Choosing moments to bound the energy of a 12-site piece of the triangular lattice in the extended Hubbard model

The sites, with one orbital each, lie on a triangular grid:

         1       2
   3   4   5   6   7
 8       9      10
  11  12

The 16 nearest-neighbour bonds are 3–4–5–6–7, 11–12, 1–4, 1–5, 2–6, 2–7, 3–8, 4–9, 5–9, 6–10, 7–10, 8–11 and 9–12. The Hamiltonian is H = −t Σ hᵢⱼ + U Σ nᵢ↑nᵢ↓ + V Σ (nᵢ − 1)(nⱼ − 1), where hᵢⱼ = Σσ (c†ᵢσ cⱼσ + h.c.) hops along a bond. Here t = 1, U = 8 and V = 3 on the bonds, so energies are in units of t.

E₀ is the lowest energy of this finite lattice model with six electrons. Which of nine families of constraints raise a lower bound on it most cheaply?

Bounds are rounded outwards (lower ones down, upper ones up), and in the table of candidates, shares between 1.5% and 2% are rounded down. Unless stated otherwise, gaps and percentages come from the printed numbers.

The one-electron levels are −3.036, −2.447, −1.561, −1.038, −0.112, 0, 0.391, 1, 1.259, 1.422, 1.964 and 2.157, so six free electrons close a shell below a gap of 0.523, at a total of −14.09. With the interaction, the best determinant found, which breaks spin symmetry with |n↑ − n↓| up to 0.85, gives E₀ ≤ −5.453, and a Lanczos vector of spin 0 over 48,400 determinants gives E₀ ≤ −6.571. Their difference, 1.118, serves as the correlation energy.

A ground state makes the matrix ⟨A†B⟩ positive semidefinite for A, B in any list of operators, and has ⟨A†(Σnᵢ − 6)⟩ = 0, so the least ⟨H⟩ under these conditions is a lower bound. The first list has 1, cᵢσ, nᵢ, nᵢ↑nᵢ↓, cᵢ↑cᵢ↓, the spins Sᵢ and their adjoints. Averaging over spin rotations and the symmetry (2↔10) leaves 413 unknown moments, and the bound is −12.775. No state has the optimal moments found. They make site 4 empty, single and double with probabilities p₀ = 0.147, p₁ = 0.853 and p₂ = 0.000, for which Cauchy–Schwarz limits √(⟨h₁₄⟩² + ⟨h₃₄⟩² + ⟨h₄₅⟩² + ⟨h₄₉⟩²) to √(8p₁)(√p₀ + √p₂) = 1.00, yet they have √(0.805² + 0.429² + 1.326² + 1.044²) = 1.92.

At site 7 the equations of motion are
  [c₇↑, H] = −c₂↑ − c₆↑ − c₁₀↑ + 8n₇↓c₇↑ + φc₇↑,
  [n₇↓c₇↑, H] = 8n₇↓c₇↑ + φn₇↓c₇↑ − (n₇↓c₂↑ − S⁻₇c₂↓ + c†₂↓c₇↑c₇↓) − (n₇↓c₆↑ − S⁻₇c₆↓ + c†₆↓c₇↑c₇↓) − (n₇↓c₁₀↑ − S⁻₇c₁₀↓ + c†₁₀↓c₇↑c₇↓),
where φ = 3(n₂ − 1) + 3(n₆ − 1) + 3(n₁₀ − 1) is the potential of the other sites.
They suggest some of these nine candidates, each taken together with adjoints, spin-rotated images and i ↔ j:
- Hubbard operators: nᵢ↓cᵢ↑ on the 12 sites
- bond hops: c†ᵢσ cⱼσ′ on the 16 bonds
- spin-dressed electrons: Sᶻᵢcⱼ↑ + S⁻ᵢcⱼ↓ on the 16 bonds
- charge-dressed electrons: nᵢcⱼ↑ on the 16 bonds
- spin-3/2 operators: S⁺ᵢcⱼ↓ on the 16 bonds
- assisted hops: Σσ (nᵢ,−σ − ½)c†ᵢσ cⱼσ on the 16 bonds
- distant spin dressings: Sᶻᵢcₖ↑ + S⁻ᵢcₖ↓ on the 17 pairs i, k two bonds apart
- two-site density matrices: ρ ⪰ 0 on the 16 bonds
- three-site density matrices: ρ ⪰ 0 on the 23 connected triples

Each round tries every candidate left. The table gives the share of the remaining gap that it closes, and in brackets the moments that it adds. Of those that close at least 2% and a third of the round's largest share, the best per added moment is kept. A row ends when its family is kept, and too large means over 3500 moments. Nothing tried in round 6 reaches 2%, so we stop there. Figures for sets whose bounds aren't printed use unrounded values.

candidate | round 1 | round 2 | round 3 | round 4 | round 5 | round 6
Hubbard operators | 18% (167) | 2% (139) | 1.6% (125) | 1% (78) | 7% (248)
bond hops | 81% (740)
spin-dressed electrons | <0.1% (647) | 9% (549) | 8% (535) | 7% (438)
charge-dressed electrons | 45% (639) | 7% (541) | 3% (527) | 3% (436) | too large | too large
spin-3/2 operators | 0% (463) | 17% (379) | 3% (365) | 1.7% (268) | 1% (262) | 1% (262)
assisted hops | 33% (1352) | 38% (1889) | 35% (1875) | too large | too large | too large
distant spin dressings | 0.1% (751) | 0.3% (668) | 0.4% (668) | <0.1% (621) | too large | too large
two-site density matrices | 25% (42) | 22% (14)
three-site density matrices | 72% (1465) | 53% (1245) | 39% (1231)

round | added | moments | largest block | seconds for the kept set | E₀ ≥ | gap/correlation energy
1 | bond hops | 1153 | 50 | 1.2 | −7.778 | 108%
2 | two-site density matrices | 1167 | 50 | 1.5 | −7.512 | 84%
3 | three-site density matrices | 2398 | 50 | 8.7 | −7.145 | 51%
4 | spin-dressed electrons | 2836 | 50 | 12 | −7.106 | 48%
5 | Hubbard operators | 3084 | 50 | 15 | −7.070 | 45%

The spin-3/2 operators work together with the bond hops: they raise the bound by under 0.001 in round 1, but by 0.204 in round 2. Once the bond hops are in, the gain from three-site density matrices falls from 4.466 to 0.633. Leaving one family out of the final set multiplies its gap by 2.4 (bond hops), 1.00 (two-site density matrices), 1.62 (three-site density matrices), 1.13 (spin-dressed electrons) and 1.07 (Hubbard operators).

Here are some uncertified moments of the optima found, beside the symmetry-averaged trial state's. Some spin correlations are left out.

moment | round 1 | round 2 | round 5 | trial state
⟨n₁⟩ | 0.214 | 0.202 | 0.189 | 0.155
⟨n₂⟩ | 0.201 | 0.193 | 0.188 | 0.184
⟨n₃⟩ | 0.253 | 0.243 | 0.217 | 0.119
⟨n₄⟩ | 0.934 | 0.940 | 0.964 | 1.029
⟨n₅⟩ | 0.631 | 0.617 | 0.634 | 0.650
⟨n₁↑n₁↓⟩ | 0.0005 | 0.001 | 0.002 | 0.002
⟨n₂↑n₂↓⟩ | 0.001 | 0.001 | 0.003 | 0.003
⟨n₃↑n₃↓⟩ | 0.002 | 0.001 | 0.002 | 0.001
⟨n₄↑n₄↓⟩ | 0.114 | 0.117 | 0.137 | 0.160
⟨n₅↑n₅↓⟩ | 0.023 | 0.026 | 0.033 | 0.033
⟨h₁₄⟩ | 0.726 | 0.732 | 0.722 | 0.726
⟨h₁₅⟩ | 0.626 | 0.600 | 0.598 | 0.590
⟨h₂₆⟩ | 0.736 | 0.735 | 0.735 | 0.747
⟨h₂₇⟩ | 0.691 | 0.682 | 0.680 | 0.693
⟨h₃₄⟩ | 0.619 | 0.667 | 0.532 | 0.314
⟨S₁·S₄⟩ | – | – | −0.071 | −0.072
⟨S₁·S₅⟩ | – | – | −0.028 | −0.025
⟨S₂·S₆⟩ | – | – | −0.064 | −0.065
⟨S₂·S₇⟩ | – | – | −0.043 | −0.045

The mean occupations per one-electron orbital, each rounded on its own, are:

level | round 1 | round 2 | round 5 | trial state
−3.036 | 1.870 | 1.881 | 1.815 | 1.771
−2.447 | 1.769 | 1.804 | 1.737 | 1.713
−1.561 | 1.428 | 1.080 | 1.179 | 1.232
−1.038 | 0.402 | 0.733 | 0.643 | 0.502
−0.112 | 0.033 | 0.057 | 0.079 | 0.057
0.000 | 0.010 | 0.030 | 0.020 | 0.009
0.391 | 0.093 | 0.121 | 0.111 | 0.147
1.000 | 0.080 | 0.081 | 0.111 | 0.148
1.259 | 0.041 | 0.042 | 0.094 | 0.169
1.422 | 0.085 | 0.054 | 0.065 | 0.066
1.964 | 0.035 | 0.044 | 0.079 | 0.097
2.157 | 0.155 | 0.072 | 0.068 | 0.088

With the multipliers checked in interval arithmetic, the families kept give −7.070 ≤ E₀ ≤ −6.571. For other values of V, here is the bracket with the first list and Hubbard operators, and the share of it that one more family closes. Families that would need 1800 moments or more in the original model are left out.

V | 0 | 1 | 2 | 4 | 8
E₀ ≤ | −11.208 | −9.050 | −7.477 | −6.509 | −17.623
E₀ ≥ | −12.436 | −11.737 | −11.475 | −12.663 | −28.366
bond hops | 35% | 63% | 70% | 80% | 31%
spin-dressed electrons | 70% | 35% | 21% | 10% | 6%
charge-dressed electrons | 54% | 69% | 71% | 79% | 98%
spin-3/2 operators | 0% | 0% | 0% | 0% | 0.4%
distant spin dressings | 15% | 9% | 6% | 1% | 1%
two-site density matrices | 8% | 18% | 21% | 35% | 84%